Sums of squares for the gap of a qutrit chain with a matrix-product ground state

On an infinite chain with the states |0⟩, |1⟩, |2⟩, Ω has amplitudes ⋯A(s₁)A(s₂)⋯, where
A(0) = [[1,1], [1,1]]
A(1) = [[1,1], [1,−2]]
A(2) = [[1,−1], [2,1]]
In H = Σhᵢ, each h projects 2 adjacent sites on the kernel of their density matrix in Ω. Bound the bulk gap Δ.

All bounds are rounded outwards (lower ones down, upper ones up). The percentage width comes from the printed bounds, as does the percentage after “at least”, which is rounded down.

The entries of A(s₁)A(s₂) give the 2-site states that occur in Ω:
(1,1): 2|00⟩ + 2|01⟩ + 3|02⟩ + 2|10⟩ + 2|11⟩ + 3|12⟩ − |22⟩
(1,2): 2|00⟩ − |01⟩ + 2|10⟩ − |11⟩ + 3|21⟩ − 2|22⟩
(2,1): 2|00⟩ + 2|01⟩ + 3|02⟩ − |10⟩ − |11⟩ − 3|12⟩ + 3|20⟩ + 3|21⟩ + 4|22⟩
(2,2): 2|00⟩ − |01⟩ − |10⟩ + 5|11⟩ − 3|12⟩ + 3|20⟩ − |22⟩
They span 4 of 9 dimensions. Products of length 2 span all 2×2 matrices and 3 sites have exactly 4 zero-energy states. So on any longer stretch those differ only by their end indices, and Ω is the infinite chain's only one. The range of h is the orthogonal complement, spanned by these vectors:
|00⟩ − |10⟩ − |20⟩
|00⟩ + 2|01⟩ − 2|02⟩
|00⟩ − |02⟩ − |11⟩ + |12⟩ + 2|20⟩ − |21⟩
|00⟩ − |01⟩ + |02⟩ + |10⟩ − |11⟩ − |12⟩ − 2|21⟩
|00⟩ − |01⟩ − 2|02⟩ + 2|10⟩ + |11⟩ + |12⟩ + 3|22⟩

The transfer map E(X) = ΣA(s)XA(s)ᵀ is [[3,1,1,3], [4,0,0,−2], [4,0,0,−2], [6,1,1,6]] on X₁₁,X₁₂,X₂₁,X₂₂. From (x + 2)x(x − 2)(x − 9) = 0 its top eigenvalue is λ = 9, with left eigenvector L = [[31,6], [6,23]] and right R = diag(1, 2). The next in modulus is 2, so the correlation length is 0.665.

One site has density matrix [[198,24,79], [24,264,−23], [79,−23,231]]/693. A single mode Σₓe^(ikx)(Oₓ − ⟨O⟩)Ω is orthogonal to Ω, so Δ is at most its energy f/S, where f and S are the Fourier sums over all x of ⟨O₀†HOₓ⟩ and of the connected Cₓ = ⟨O₀†Oₓ⟩. Cₓ and S come from unrounded values:
O | ⟨O⟩ | C₀, C₁, C₂ | f | k | S | Δ ≤
|0⟩⟨0| | 2/7 | 10/49, 20/441, 40/3969 | 0.265 + 0.0846 cos k | 0 | 110/343 | 1.10
|0⟩⟨1| | 8/231 | 0.380, −64/53361, 0.0132 | 0.556 − 0.00204 cos k | 0 | 0.409 | 1.36
|0⟩⟨2| | 79/693 | 0.320, 0.0289, −0.0143 | 0.439 + 0.0462 cos k | π/2 | 0.348 | 1.27
|1⟩⟨0| | 8/231 | 0.285, −64/53361, 0.0132 | 0.2764 − 0.03363 cos k | 0 | 0.3142 | 0.773
|1⟩⟨1| | 8/21 | 104/441, 241/4851, 0.0110 | 0.2692 + 0.04488 cos k | 0 | 0.3636 | 0.864
|1⟩⟨2| | −23/693 | 0.332, −0.0429, 0.00836 | 0.3032 − 0.02538 cos k | π | 0.4406 | 0.746
|2⟩⟨0| | 79/693 | 0.273, 0.0289, −0.0143 | 0.254 − 0.000981 cos k | π/3 | 0.318 | 0.798
|2⟩⟨1| | −23/693 | 0.380, −0.0429, 0.00836 | 0.3696 − 0.02356 cos k | π | 0.4882 | 0.806
|2⟩⟨2| | 1/3 | 2/9, 0, 0 | 0.309 + (19/5859) cos k | π | 2/9 | 1.38
Optimizing a plane wave of one tensor B that replaces the A's on 1, 2, 3, 4, 5 sites (8, 24, 72, 216, 648 parameters, 3 s) gives Δ ≤ 0.31211, 0.31128, 0.311233, 0.311232, 0.311232 at k = 0.

Lower bounds. Let εₘ be the least nonzero level of m consecutive terms with open ends. Terms more than 1 apart commute, so their products are ≥ 0, and ‖h‖ ≤ 1. Squaring the block and adding its translates, as Knabe did, then gives Δ ≥ (mεₘ − 1)/(m − 1). Gosset and Mozgunov's weights j(m + 1 − j) on the terms give (25/21)(ε₄ − 1/5) at m = 4. More flexibly, a semidefinite program makes Σᵢⱼhᵢhⱼ/(m − |i − j|) − γΣhᵢ/m + Y⊗1 − 1⊗Y ≥ 0 on the block, where Y acts on the excited states of m − 1 terms, within each class of strings that they connect. Over all translates Y cancels and only distant products are missing, so H² ≥ γH and Δ ≥ γ.
m | largest matrix | εₘ ≥ | Knabe | Gosset–Mozgunov | unknowns in Y | γ | seconds
2 | 27 | 0.3253 | none | none | 15 | 0.274 | 0.02
3 | 81 | 0.3274 | none | 0.0380 | 276 | 0.3100 | 0.1
4 | 243 | 0.3201 | 0.0934 | 0.142 | 3003 | 0.311167 | 12

What mattered at m = 3. Each version of that inequality is limited by a worst block state (uncertified), whose products at distance 0, 1, … add up to about the best γ, in units of its energy. With Y = 0 it has 25, 50, 25% of its energy on successive terms, whereas Y forces equal shares.
version | products by distance | γ
Y = 0 | 1.000, −1.009, 0.001 | none
no products beyond distance 1 | 1.000, −0.700 | 0.299
full | 1.000, −0.693, 0.003 | 0.3100

So 0.311167 ≤ Δ ≤ 0.311232, a width of 0.021% of the upper bound. The level ε₄ exceeds Δ by at least 2.8%. A ring of 9 sites has gap 0.311231 (uncertified).